Stretching zero-point energy of vinyl mercaptan

Consider the 6 bonds of vinyl mercaptan (SMILES C=CS), with the dihedral C–C–S–H near 180°, leaving out all other motion: 1 is C–C (1.338 Å, a = 1.85 Å⁻¹); 2 is C–S (1.773 Å, a = 1.66 Å⁻¹); 3 is C–H (1.094 Å, a = 1.93 Å⁻¹); 4 is C–H (1.093 Å, a = 1.92 Å⁻¹); 5 is C–H (1.094 Å, a = 1.92 Å⁻¹); 6 is S–H (1.351 Å, a = 1.75 Å⁻¹). With Δrᵢ a bond's extension and aᵢ its Morse parameter, let xᵢ = aᵢΔrᵢ ∈ ℝ, pᵢ = −i∂/∂xᵢ and yᵢ = 1 − exp(−xᵢ). Wilson's kinetic matrix and B3LYP/def2-SVP force constants, rounded and without couplings under 0.4%, give symmetric matrices g and f. In cm⁻¹, H = p·gp + y·fy, with

p·gp = 9.62p₁² + 5.32p₂² + 67.5p₃² + 66.8(p₄² + p₅²) + 52.8p₆² − 4.8(p₁p₂ + p₄p₅) − 5.1p₁p₃ − 5p₁p₄ − 5.4p₁p₅ − 3.9p₂p₃ − 0.35p₂p₆,
y·fy = 71300y₁² + 32600y₂² + 37600y₃² + 38500y₄² + 38100y₅² + 34300y₆² + 7400y₁y₂ + 1000y₁y₃ + 800y₁y₄ + 1200y₁y₅ + 470y₂y₃ − 400y₂y₄.

Bound its lowest eigenvalue E. All claims are about this model, not about experiment.

Bounds, including any figure marked "at least", are rounded outwards (lower ones down, upper ones up); within lower bounds, ε and d·η/2 are rounded up, and the bonds' energies down. The percentages below come from the printed numbers.

Uncoupled, each bond would be a Morse oscillator with energy √(gᵢᵢfᵢᵢ) − gᵢᵢ/4, in all 825.789 + 415.122 + 1576.235 + 1586.983 + 1578.631 + 1332.549 = 7315.309. Since |2gᵢⱼpᵢpⱼ| ≤ ε(gᵢᵢpᵢ² + gⱼⱼpⱼ²) for ε = |gᵢⱼ|/√(gᵢᵢgⱼⱼ), and likewise for f, paying for the cross terms leaves the shares (0.357, 0.55, 0.796, 0.865, 0.857, 0.989) of the gᵢᵢ and (0.893, 0.91, 0.983, 0.986, 0.988, 1) of the fᵢᵢ. So E ≥ 466.76 + 293.89 + 1395.78 + 1466.58 + 1453.66 + 1325.27 = 6401.94, and with one quantum in bond 2 the next level is at least 6985.33.

Completing a square with any vector field F(x) gives p·gp ≥ div F − F·g⁻¹F. Take F = N(y − η) for a matrix N with diagonal d, so that div F = Σdᵢ(1 − yᵢ), and put η = f⁻¹d/2. What remains is a quadratic form, and

E ≥ tr N − d·η/2 whenever f − Nᵀg⁻¹N ⪰ 0.

For N = diag(557.2, 266.4, 1470.8, 1502.9, 1492.5, 1340.6) that matrix has the pivots 33200, 16500, 3000, 3000, 243, 0.126, and E ≥ 6630.4 − 58.08. The choice N = √(gf) makes the matrix vanish. Its trace is half the sum of the harmonic frequencies 769.2, 1630.1, 2691.5, 3148.0, 3191.6, 3256.6, which before their rounding is at least 7343.55. It has d = (812.81, 397.62, 1591.39, 1602.29, 1593.70, 1345.74) and η = (0.00497, 0.00551, 0.0211, 0.0208, 0.0208, 0.0196), whose unrounded values give d·η/2 ≤ 66.34.

From above, take the product of exp(−bᵢ(1 − mᵢ)xᵢ + bᵢyᵢ), with b = (86.09, 78.28, 23.6, 24.01, 23.88, 25.49) and means ⟨y⟩ = m = (0.00507, 0.00579, 0.0211, 0.0208, 0.0209, 0.0196). Its energy is 3624.63 (kinetic) + 3624.59 (variances) + 66.69 (m·fm). Ritz's method multiplies it by polynomials in y. Each distance below is to the best opposite bound, 7277.21 or 7277.34, relative to the anharmonic correction 66.34.

method | bound | distance | time
N diagonal | ≥ 6572.32 | 1060% | 20 ms
N on bonds that meet (20 entries) | ≥ 7270.4 | 10% | 40 ms
N full (36 entries) | ≥ 7277.21 | 0.20% | 10 ms
degree 0 (1 function) | ≤ 7316.0 | 58% | 40 ms
degree 2 (28 functions) | ≤ 7278.8 | 2.4% | 40 ms
degree 4 (210 functions) | ≤ 7277.40 | 0.29% | 60 ms
degree 6 (924 functions) | ≤ 7277.34 | 0.20% | 90 ms
degree 8 (3003 functions) | ≤ 7277.34 | 0.20% | 200 ms

Temple's inequality cannot start, since 6985.33 is 292 below the trial energy. So 7277.21 ≤ E ≤ 7277.34 for vinyl mercaptan, and the uncoupled value is too high by at least 37.

Forcing some entries of N to zero, and maximizing its trace again, shows what the 5 kinds of pair with the largest |NᵢⱼNⱼᵢ| are worth; the loss is the fall in the lower bound. Couplings are relative to the geometric mean of the diagonal, and the correlation of the y's is the Ritz state's.

pairs | bonds | in g | in f | correlation | loss
(1,2) | C–C, C–S | −0.335 | 0.077 | −0.203 | 160
(1,5) | C–C, C–H | −0.107 | 0.012 | −0.057 | 94
(1,3) | C–C, C–H | −0.100 | 0.010 | −0.053 | 94
(1,4) | C–C, C–H | −0.099 | 0.008 | −0.052 | 89
(2,3) | C–S, C–H | −0.103 | 0.007 | −0.048 | 76

For other masses, recalculate the full N, and the Ritz value at degree 8 with b and m adapted to the new g. A deuteron on bond 3 makes g₃₃ = 36.37 and 6856.84 ≤ E ≤ 6856.97. A deuteron on bond 4 makes g₄₄ = 35.99 and 6855.93 ≤ E ≤ 6856.06. A deuteron on bond 5 makes g₅₅ = 35.99 and 6857.76 ≤ E ≤ 6857.89. A deuteron on bond 6 makes g₆₆ = 27.21 and 6903.93 ≤ E ≤ 6904.05. In this model deuterium therefore prefers bond 4 (C–H), by at least 0.78 cm⁻¹.

Gaps and ratios use the printed bounds unless stated. Intermediate decimals and uncertified values are each rounded from full precision. The final lower bound is that of the full N, kept to eight decimals.